Anticommuting sets for a compass model in a field on a tetrahedron

Each site has a spin ½ with Pauli matrices X, Y, Z, and a string is a product of these. Enclose the lowest eigenvalue E₀ of
  H = −3X₁X₂ − 3Y₁Y₃ − 3Z₁Z₄ − 3Z₂Z₃ − 3Y₂Y₄ − 3X₃X₄ − X₁ − X₂ − X₃ − X₄

Bounds are rounded outwards (lower ones down, upper ones up). Percentages come from the rounded numbers as printed.

Giving each term its own lowest eigenvalue, E₀ ≥ −22. These terms anticommute:
  X₁X₂ with Y₁Y₃, Z₁Z₄, Z₂Z₃, Y₂Y₄
  Y₁Y₃ with Z₁Z₄, Z₂Z₃, X₃X₄, X₁, X₃
  Z₁Z₄ with Y₂Y₄, X₃X₄, X₁, X₄
  Z₂Z₃ with Y₂Y₄, X₃X₄, X₂, X₃
  Y₂Y₄ with X₃X₄, X₂, X₄
A sum Σ aP of mutually anticommuting strings squares to Σ a², so it is at least −√(Σ a²). Splitting the terms into such groups,
  −3X₁X₂ − 3Z₂Z₃ − 3Y₁Y₃ ≥ −√(9 + 9 + 9) = −3√3
  −3X₃X₄ − 3Z₁Z₄ − 3Y₂Y₄ ≥ −√(9 + 9 + 9) = −3√3
  −X₁ − X₂ − X₃ − X₄ ≥ −4 (term by term)
and E₀ ≥ −4 − 6√3 ≥ −14.3924.

Putting a = ⟨P⟩ gives Σ⟨P⟩² ≤ 1 on any such set. These inequalities can be added with weights, even where the sets overlap. The weighted sets
  1 × {Y₁Y₃, Z₂Z₃, X₃}
  3 × {Y₁Y₃, Z₂Z₃, X₃X₄}
  1 × {Y₁Y₃, Z₁Z₄, X₁}
  3 × {X₁X₂, Z₁Z₄, Y₂Y₄}
  1 × {Z₂Z₃, Y₂Y₄, X₂}
  1 × {Z₁Z₄, Y₂Y₄, X₄}
add up to 3⟨X₁X₂⟩² + 5⟨Y₁Y₃⟩² + 5⟨Z₁Z₄⟩² + 5⟨Z₂Z₃⟩² + 5⟨Y₂Y₄⟩² + 3⟨X₃X₄⟩² + ⟨X₁⟩² + ⟨X₂⟩² + ⟨X₃⟩² + ⟨X₄⟩² ≤ 10. By Cauchy–Schwarz, with each squared coupling divided by its coefficient in that sum,
  ⟨H⟩² ≤ 10·(9/3 + 9/5 + 9/5 + 9/5 + 9/5 + 9/3 + 1 + 1 + 1 + 1) = 172,
so E₀ ≥ −2√43 ≥ −13.1149.

For an upper bound, start from the state with X₁ = X₂ = X₃ = X₄ = 1. With c = cos θ and s = sin θ, U = exp(iθG/2) has U†PU = cP + i·sPG if P anticommutes with G. Apply U in turn for
  G = Z₂Y₄, c₁ = 12/13, s₁ = −5/13
  G = Z₁Y₃, c₂ = 12/13, s₂ = −5/13
  G = Y₁Z₄, c₃ = 24/25, s₃ = 7/25
  G = Z₂Y₃, c₄ = 12/13, s₄ = 5/13
Only products of the fixed strings have nonzero means in the starting state, so ⟨X₁X₂⟩ = ⟨X₃X₄⟩ = c₁c₂c₃c₄ = 41472/54925, ⟨Y₁Y₃⟩ = −s₂ = 5/13, ⟨Z₁Z₄⟩ = c₂s₃ = 84/325, ⟨Z₂Z₃⟩ = c₂s₄ = 60/169, ⟨Y₂Y₄⟩ = −s₁c₃c₄ − s₂s₃s₄ = 323/845, ⟨X₁⟩ = c₂c₃ = 288/325, ⟨X₂⟩ = c₁c₄ = 144/169, ⟨X₃⟩ = c₂c₄ = 144/169, ⟨X₄⟩ = c₁c₃ = 288/325. This gives ⟨H⟩ = −3·(41472/54925) − 3·(5/13) − 3·(84/325) − 3·(60/169) − 3·(323/845) − 3·(41472/54925) − 288/325 − 144/169 − 144/169 − 288/325 ≤ −12.1479.

Hence −13.1149 ≤ E₀ ≤ −12.1479, a gap of 8.0% of the trial energy's depth below the spectrum's mean (at 0). Numerically (uncertified) E₀ ≈ −12.4081, so the lower bound has 73% of the slack. In the numerical ground state the sets have Σ⟨P⟩² ≈ 0.94, 0.87, 0.94, 0.87, 0.94, 0.94. Equality in the bound would need, among other things, ⟨Y₁Y₃⟩ ≈ 0.46, ⟨Z₁Z₄⟩ ≈ 0.46 and ⟨Z₂Z₃⟩ ≈ 0.46, where that state has 0.41, 0.41 and 0.41.